Two atoms in a one-dimensional trap with a point barrier

Atoms A and B of masses 3 and 2 move on a continuous line, each in a harmonic trap with ħ = ω = 1, at whose centre sits a fixed point barrier C. Pairs repel by gδ(x − x′), with g(AB) = 2, g(AC) = 0.5 and g(BC) = 10. E is the lowest level of odd parity.

Bounds are rounded outwards (lower ones down, upper ones up). Gaps come from the printed numbers.

In mass-scaled coordinates this is a plane oscillator, where a pair of reduced mass μ makes a δ line of strength γ = g√μ: 2√(6/5) = 2.1909 for AB, 0.5√3 = 0.86603 for AC and 10√2 = 14.142 for BC. Each ordering fills a wedge of angle φ, with cos²φ = (6/5) × 3/3² = 2/5 (50.768°) for BAC, cos²φ = (6/5) × 2/2² = 3/5 (39.232°) for ABC and φ = 90° for ACB. Free levels are 2, 2, 4, 4, 4, 4, 6, 6, …, and hard cores on all three pairs give 1 + 180°/90.000° in ACB, so 2 ≤ E ≤ 3.

In the free states with (1, 0) and (0, 1) quanta along and across AB, √π V = 2.1909 × [[1, 0], [0, 0]] + 0.86603 × [[2/5, 0.4899], [0.4899, 3/5]] + 14.142 × [[3/5, −0.4899], [−0.4899, 2/5]] ≈ [[11.023, −6.504], [−6.504, 6.176]], with eigenvalues 1.659 and 15.540, so first order estimates 2 + 1.659/√π = 2.936.

Weinstein weakens each line by letting it act on only n Hermite modes. With G their free resolvent, each negative eigenvalue of 1/γ + G(ε) is a level lifted above ε. Take ε = 2.51 and the mode x exp(−x²/2), which leaves 1.01 for the motion across. On one line G = Γ(−0.255)/2Γ(0.245) = −0.6523. Between lines whose directions differ by θ, √π G = Σⱼ C(2j, j) 4⁻ʲ cos²ʲ⁻¹θ (cos²θ − 2j sin²θ)/(2j + 2 − ε):
AB and AC, θ = 50.768°: √(2/5) × [−1/0.51 − (2/5)/1.49 − (3/10)/3.49 − (4/25)/5.49 − (77/1000)/7.49 + …], so the whole series gives G = −0.8423
AB and BC, θ = 39.232°: √(3/5) × [−1/0.51 − (1/10)/1.49 − (9/40)/3.49 − (81/400)/5.49 − (2457/16000)/7.49 + …], so G = −0.9510
AC and BC, θ = 180° − 90.000°: G = 0 at a right angle.
On AB, AC and BC, 1/γ + G = [[0.4564 − 0.6523, −0.8423, −0.9510], [−0.8423, 1.1547 − 0.6523, 0], [−0.9510, 0, 0.0707 − 0.6523]], with eigenvalues −1.52, −0.0082 and 1.25. Of two free levels under 2.51, none can stay, so E ≥ 2.51. At 2.56, [[−0.089, −0.784, −0.876], [−0.784, 0.609, 0], [−0.876, 0, −0.475]] lifts one of two, too few.

Rayleigh–Ritz with polynomials in each wedge's polar coordinates gives upper bounds. Gaps are relative to the shift from 2, about 0.518.
n | trial functions | lower | upper | gap | time
1 | 6 | 2.513 | 2.601 | 17% | 0.096 s
2 | 18 | 2.5172 | 2.5209 | 0.71% | 0.11 s
4 | 60 | 2.51787 | 2.51811 | 0.046% | 0.13 s
8 | 126 | 2.518026 | 2.518075 | 0.0095% | 0.21 s
16 | 270 | 2.518061 | 2.518072 | 0.0021% | 0.38 s
32 | 432 | 2.5180695 | 2.5180719 | 0.00046% | 0.87 s
So 2.5180695 ≤ E ≤ 2.5180719. Eight modes give 2.355 without AB (whose trial ⟨V⟩ is 0.036), 2.172 without AC (whose trial ⟨V⟩ is 0.227) and 2.154 without BC (whose trial ⟨V⟩ is 0.016).

The same methods enclose the other low levels of this symmetry.
level | free | bounds (lower at n = 8) | all cores hard
second | 2 | [3.479263, 3.479323] | 1 + 180°/50.768° ≈ 4.546 in BAC
third | 4 | [4.47190, 4.47204] | 3 + 180°/90.000° ≈ 5.000 in ACB
fourth | 4 | [4.631450, 4.631454] | 1 + 360°/90.000° ≈ 5.000 in ACB
fifth | 4 | [4.999532, 4.999538] | 1 + 180°/39.232° ≈ 5.588 in ABC
sixth | 4 | [5.42460, 5.42485] | 3 + 180°/50.768° ≈ 6.546 in BAC

Scaling all couplings:
g(AB), g(AC), g(BC) | lower at n = 16 | upper
0.2, 0.05, 1 | 2.0866433 | 2.0866434
1, 0.25, 5 | 2.3346801 | 2.3346839
4, 1, 20 | 2.701941 | 2.701959
20, 5, 100 | 2.9321198 | 2.9321280